Delsarte–Yudin and Cohn–Woo three-point bounds for 32 particles on the sphere S⁶ with the softened repulsion 1/(r² + 1.5)²

N = 32 classical particles lie on the unit sphere in ℝ⁷, and r is the chord between two. The energy E sums 1/(r² + 1.5)² over all 496 pairs, and E₀ is its minimum.

Bounds are rounded outwards (lower ones down, upper ones up). The percentages that pairs and triples leave or close come from the printed bounds.

With t = x·y = 1 − r²/2, a pair has f(t) = 1/(3.5 − 2t)². The zonal polynomials of S⁶ are P₁ = t, P₂ = (7t² − 1)/6, P₃ = (3t³ − t)/2, P₄ = (33t⁴ − 18t² + 1)/16, … By the addition theorem, each structure factor S_k = 1 + (1/16) Σ_pairs P_k(t) is a sum of squares. For h = Σ c_k P_k,
E = 512 c₀ − 16 h(1) + Σ_pairs (f − h) + 16 Σ_(k≥1) c_k S_k,
so E₀ ≥ 512 c₀ − 16 h(1) if h ≤ f and c₁, c₂, … ≥ 0.

Where should h touch f? The uniform moments are ⟨t^j⟩ = 0, 1/7, 0, 1/21, … If S₁ to S_m vanished, a particle's 31 partners would have Σ t^j = 32⟨t^j⟩ − 1 = −1, 25/7, −1, 11/21, … up to j = m. Rule m, the Gauss or Radau quadrature for these sums, puts w partners at each root t of a polynomial. As f's derivatives are nonnegative, its Hermite interpolant there is an h ≤ f. Each has c_k ≥ 0, and proves E₀ ≥ 16 Σ w f. The last column is the rule's own 1 + Σ w P_(m+1)(t), which no real configuration can make negative. All entries are calculated from the unrounded t and w.
m | polynomial | t (w) | f(t) | lower bound | S_(m+1)
1 | 31t + 1 | −1/31 (31) | 0.07870 | 39.03 | −4.1
2 | (t + 1)(35t − 3) | −1 (3.37), 3/35 (27.63) | 0.03306, 0.09026 | 41.68 | −3.5
3 | 28t² + 7t − 3 | −0.475 (11.4), 0.225 (19.6) | 0.05048, 0.1076 | 42.9385 | 0.22
At m = 4 the rule needs w = −0.29 at t = −1. Rule 3 has S₅ = 2.2, S₆ = 1.5, S₇ = 0.21, S₈ = 0.84, S₉ = 1.3, and nothing negative up to k = 16, so by duality those degrees add nothing.

For an explicit h of degree 3, round the nodes to −0.5, −0.5, 0.2, 0.2 (doubled where h is tangent). Calculated unrounded and shown to 7 decimals, f's divided differences are
order 0: 0.0493827, 0.0493827, 0.1040583, 0.1040583
order 1: 0.0438957, 0.0781079, 0.1342687
order 2: 0.0488746, 0.0802297
order 3: 0.0447931
h = 0.0493827 + 0.0438957(t + 0.5) + 0.0488746(t + 0.5)² + 0.0447931(t + 0.5)²(t − 0.2)
= 0.0813096 + 0.09501t + 0.084709t² + 0.0447931t³
= 0.0934109 + 0.109941 P₁ + 0.0726077 P₂ + 0.0298621 P₃.
Here f − h = (t + 0.5)²(t − 0.2)² f⁽⁴⁾(ξ)/24 ≥ 0, h(1) = 0.305822 and E₀ ≥ 42.933.

Could real particles follow rule 3? Call its shells A, B. The polynomials ℓ_a = Σ ℓ_ak P_k that are 1 on shell a and 0 on the others are 0.3216 − 1.427 P₁, 0.6784 + 1.427 P₁. Sums of their products would be uniform averages, so a pair in shell c, at t, would carry 32 Σ ℓ_ak ℓ_bk P_k(t)/n_k − ℓ_a(1)δ_bc − ℓ_b(1)δ_ac triangles with the other sides a and b, where n_k = 1, 7 counts harmonics. The table uses the unrounded t and ℓ.
ab on c | Gram determinant | count
AA on A | 0.107 | 1.096
AB on A | 0.599 | 9.302
BB on A | 0.624 | 10.301
AA on B | 0.599 | 5.408
AB on B | 0.624 | 5.989
BB on B | 0.871 | 12.614
The counts aren't all integers. About one particle, each of its B partners would see others at azimuthal cosines −0.554 (×5.989), 0.184 (×12.614), so (from the unrounded values) their structure factors on S⁵ would start 0, 0, 0.09, 0.81, 2.2, 0.97.

For three distinct particles x, y, z let u = x·y, v = x·z, p = y·z − uv and q = (1 − u²)(1 − v²). The zonal polynomials of the azimuths about x become Q₀ = 1, Q₁ = p, Q₂ = (6p² − q)/5, Q₃ = (8p³ − 3pq)/5, Q₄ = (80p⁴ − 48p²q + 3q²)/35, Q₅ = (24p⁵ − 20p³q + 3pq²)/7, … Averaged over triples, M_k[i, j] = 30⟨u^i v^j Q_k⟩ + ⟨u^(i+j) (1 − u²)^k⟩ is positive semidefinite, by the same addition theorem, and the Gram determinant requires q ≥ p². A semidefinite program adds this up to total degree D, and interval arithmetic verifies its bound.
D | moments | nearest shells t (w) with w > 0.06, uncertified | lower bound | seconds
6 | 22 | −0.48 (11.4), 0.23 (19.6) | no gain | 0.1
8 | 40 | −0.48 (11.4), 0.23 (19.6) | no gain | 0.3
10 | 66 | −0.48 (11.4), 0.23 (19.6) | no gain | 0.7
12 | 101 | −0.48 (11.4), 0.23 (19.6) | no gain | 1.7

The best of 1000 numerical descents has, numerically, 7 kinds of site, with t from −0.653 to 0.440. Its verified energy gives 42.9385 ≤ E₀ ≤ 42.9892. Random positions average 47.461, so the correlation energy (the amount that the upper bound saves) is 4.472. Pairs alone leave 1.1% of the correlation energy. Triples close 0% of that at D = 6, 0% at D = 8, 0% at D = 10 and 0% at D = 12, leaving 1.1%.